One qubit and two modes with anisotropic and transverse coupling

With Pauli matrices X, Y, Z and untruncated oscillators a and b, in units of a's quantum,
H = 0.5Z + a†a + 0.5b†b + [(0.8X + 0.4iY)a† + h.c.] + 0.4X(b + b†).
Bound the ground energy E from below, by sums of squares and by constraints on the ground state's moments.

Bounds are rounded outwards (lower ones down, upper ones up). Gaps and percentages come from the printed numbers, unless stated otherwise.

H is real and commutes with Z(−1)^(a†a + b†b). A Ritz state with up to 12 quanta gives E ≤ −1.24051412, which is S ≈ 0.741 below the uncoupled level at −0.500. Dropping the squares A†A with A = 0.8X + 0.4iY + a and 0.5A†A with A = 0.8X + b leaves −1.12 + 1.14Z, so E ≥ −2.2600, a gap of 1.4 S.

Any other squares A†A may be dropped too, if what remains acts on the qubit alone. Letting A combine a, a†, b, b† and qubit operators of the same symmetry gives −1.4888, closing 76% of that gap. Further terms in A, the best pair first:
Za and Za†: −1.2977, 94% closed (in their place, the pair with Zb would reach about −1.3831).
Zb and Zb†: −1.2783, 96% closed.

Pruned and rounded, such a certificate is H = R + Σ Qᵢⱼvᵢ†vⱼ, with Q positive semidefinite and given by its lower triangle:
v = (X, iY, a, a†, b, b†, Za, Za†),
Q = [0.75; −0.31, 0.42; 0.29, 0, 0.42; 0.14, −0.1, 0.02, 0.06; 0.29, −0.08, −0.04, 0.01, 0.44; 0.11, −0.08, −0.01, 0.04, 0, 0.06; 0.11, 0.24, 0.06, 0.01, 0.06, 0.04, 0.43; −0.19, 0.13, −0.01, −0.06, −0.04, −0.06, −0.02, 0.09].
Expanding reproduces H's terms with oscillators, for example:
Xa: 0.29 + 0.14 + 0.24 + 0.13 = 0.8
iYa: −0.11 − 0.19 − 0.1 = −0.4
Xb: 0.29 + 0.11 = 0.4
a†a: 0.42 + 0.06 + 0.43 + 0.09 = 1
b†b: 0.44 + 0.06 = 0.5
iYb: 0.08 − 0.08 = 0
a²: 0.02 − 0.02 = 0
ab: −0.01 + 0.01 = 0
b†a: −0.04 + 0.04 = 0
Za²: −0.01 + 0.01 = 0
What remains is R = −1.38, so E ≥ −1.38. This short version closes 86% of the first gap.

Allowing every A that is linear in the oscillators is the same as minimizing ⟨H⟩ over moments of degree 2 with all ⟨A†A⟩ ≥ 0, and gives −1.2783. An eigenstate also has ⟨[H, O]⟩ = 0, which that optimum violates. Of the most violated cases, these four gain most, with shares from unrounded bounds:
[H, Xa] = −0.8 + 0.4Z − Xa + iYa − 0.8(Za² − Za†a) has the mean 0.14. Imposed alone, it closes 19% of what is left.
[H, Xb] = −0.4 − 0.5Xb + iYb − 0.8(Zab − Za†b) has the mean 0.097. Imposed alone, it closes 17% of what is left.
[H, iYb] = −0.4Z + Xb − 0.5iYb − 1.6(Zab + Za†b) − 0.8(Zb² + Zb†b) has the mean 0.12. Imposed alone, it closes 3.9% of what is left.
[H, iYa] = 0.4 − 0.8Z + Xa − iYa − 1.6(Za² + Za†a) − 0.8(Zab + Zb†a) has the mean 0.13. Imposed alone, it closes 3.2% of what is left.
A ground state has ⟨O†[H, O]⟩ ≥ 0 as well, since O cannot lower its energy. The cases that limit the fourth moments are
O = a²: ⟨1.6Xa†²a + 0.8iYa†²a + 2a†²a²⟩ ≤ 0.
O = ab: ⟨0.4Xa†b†a + 0.8Xa†b†b + 0.4iYa†b†b + 1.5a†b†ab⟩ ≤ 0.
O = b²: ⟨0.8Xb†²b + b†²b²⟩ ≤ 0.

In the table O runs over the products whose commutator fits the degree, and ⟨Oᵢ†[H, Oⱼ]⟩ is a positive matrix.
constraints | moments | lower bound | gap/S | time
degree 2: squares | 17 | −1.2783 | 0.051 | 9 ms
and [H, O] | 17 | −1.2545 | 0.019 | 10 ms
and O†[H, O] | 17 | −1.2545 | 0.019 | 20 ms
degree 4: squares alone | 75 | −1.2783 | 0.051 | 30 ms
and O†[H, O] for O = a², ab, b² | 75 | −1.2435 | 0.0040 | 30 ms
and [H, O] | 75 | −1.24128 | 0.0010 | 30 ms
and O†[H, O] | 75 | −1.24051458 | 6.2e-7 | 70 ms
Squares of degree 4 alone gain nothing, as their quartic terms cannot cancel. The solver's residuals are bounded with the ground state's ‖aᵏψ‖ ≤ 1.2ᵏ and ‖bᵏψ‖ ≤ 0.8ᵏ, which follow from taking those powers for O. Maximizing ⟨H⟩ under the last row's constraints gives E ≤ −1.23990 with no trial state.

With ⟨H⟩ held below the Ritz bound, the sixth row encloses these moments of the equal mixture of ground states:
moment | first row's optimum (uncertified) | proved
⟨Z⟩ | −0.451 | [−0.489, −0.484]
⟨Xa⟩ | −0.661 | [−0.584, −0.580]
⟨iYa⟩ | 0.235 | [0.243, 0.247]
⟨Xb⟩ | −0.514 | [−0.421, −0.415]
⟨a²⟩ | 0.435 | [0.365, 0.370]
⟨a†a⟩ | 0.452 | [0.353, 0.358]
⟨b†b⟩ | 0.305 | [0.214, 0.220]